Effective mass along ∇z from the ground state's density, in a tetragonal lattice with space group P4₂/mnm

In the infinite continuum, H = −∇² + (∇²√ρ)/√ρ has ground state √ρ, where

ρ = 1 + 0.4 C₁ − 0.6 C₂
C₁ = cos x cos z + cos y cos z
C₂ = sin x sin y cos z

The coordinates are the phases of the reciprocal basis vectors, in which ∇² = ∂x² + ∂y² + 0.75∂z². For small k along ∇z the lowest band is φ|k|². Bound φ = m/m*, which is also a mean-field condensate's superfluid fraction at this density.

Bounds are rounded outwards (lower ones down, upper ones up). Percentages come from the printed numbers.

For periodic u, the state √ρ exp(iκ(z + u)) has energy κ²J, where J = ⟨ρ|∇(z + u)|²⟩ is a mean over the cell. The best u is exact to order κ², so φ = min J/0.75. Subdividing the cell proves 0.13 ≤ ρ ≤ 1.87, so φ ≥ 0.13. By Cauchy–Schwarz, any conserved current also gives a lower bound. A uniform one gives φ ≥ 1/⟨1/ρ⟩ ≥ 0.82, and straight streamlines (Leggett) the mean of each line's harmonic mean, φ ≥ 0.85. At fixed z, ρ averages to 1, so no u(z) improves on φ ≤ 1.

Any u has a residual r = ∇·ρ∇(z + u), and correcting it would lower J by exactly ⟨r (−∇·ρ∇)⁻¹ r⟩. Replacing ρ there by its extremes puts the minimum between J − R/0.13 and J − R/1.87, where R = ⟨r (−∇²)⁻¹ r⟩. These seven waves are needed, with −∇²f = tf:

wave | t | mean square
f₁ = cos x sin z + cos y sin z | 1.75 | 1/2
f₂ = sin x sin y sin z | 2.75 | 1/8
f₃ = sin 2z | 3 | 1/2
f₄ = cos x cos y sin 2z | 5 | 1/8
f₅ = cos 2x sin 2z + cos 2y sin 2z | 7 | 1/2
f₆ = sin 2x sin y sin 2z + sin x sin 2y sin 2z | 8 | 1/4
f₇ = cos 2x cos 2y sin 2z | 11 | 1/8

∇z·∇C₁ = −0.75 f₁ and ∇z·∇C₂ = −0.75 f₂. So u = 0 has r = −0.3 f₁ + 0.45 f₂ and R = 0.3²×(1/2)/1.75 + 0.45²×(1/8)/2.75 ≈ 0.03492, giving 0.641 ≤ φ ≤ 0.976, which gains nothing from below. Next vary u in f₁ and f₂.

−∇·(C₁∇f₁) = (3/4) f₃ + (5/2) f₄ + (7/8) f₅
−∇·(C₂∇f₁) = (7/8) f₆
−∇·(C₁∇f₂) = (9/8) f₆
−∇·(C₂∇f₂) = (3/16) f₃ − (7/16) f₅ + (11/16) f₇

With coefficients c₁ and c₂, J = 0.75 + 0.3 c₁ − 0.1125 c₂ + 0.875 c₁² + 0.34375 c₂². Near its minimum, u = −0.17 f₁ + 0.16 f₂ has J ≈ 0.7151 and
r = −0.0025 f₁ + 0.01 f₂ + 0.069 f₃ + 0.17 f₄ + 0.0175 f₅ − 0.16125 f₆ + 0.066 f₇.
Then R ≈ 0.00241 (its largest parts being 34% from f₆, 33% from f₃ and 30% from f₄), so 0.928 ≤ φ ≤ 0.952. The best u has the symmetry of ∇z·∇ρ, and all such waves up to a cutoff give:

symmetrized waves in u | J/0.75 ≤ | φ ≥ | φ ≤ | width/(1 − φ) | time
2 with t ≤ 2.75 | 0.954 | 0.928 | 0.952 | 47% | 0.8 ms
5 with t ≤ 5.75 | 0.952 | 0.939 | 0.951 | 24% | 4 ms
11 with t ≤ 9.75 | 0.9496 | 0.9472 | 0.9494 | 4.3% | 0.9 ms
25 with t ≤ 17.75 | 0.94920 | 0.94874 | 0.94917 | 0.84% | 0.9 ms
56 with t ≤ 31 | 0.949111 | 0.949043 | 0.949106 | 0.12% | 4 ms
127 with t ≤ 53 | 0.9490951 | 0.9490904 | 0.9490948 | 0.0086% | 5 ms
283 with t ≤ 92 | 0.94909389 | 0.94909364 | 0.94909387 | 0.00045% | 11 ms

So 1.05363655 ≤ m*/m ≤ 1.05363682. Second order in ρ − 1 gives 1 − 0.03492/0.75, which is provably too high, by about 8.5% of 1 − φ. Along ∇x, φ lies in [0.9566, 0.9567], so that direction is lighter.

Changing the modulation gives:

ρ | second order | certified φ
1 + 0.2 C₁ − 0.3 C₂ | 0.9884 | [0.9881, 0.9882]
1 − 0.6 C₂ | 0.9877 | [0.9873, 0.9874]
1 + 0.4 C₁ | 0.9657 | [0.9633, 0.9634]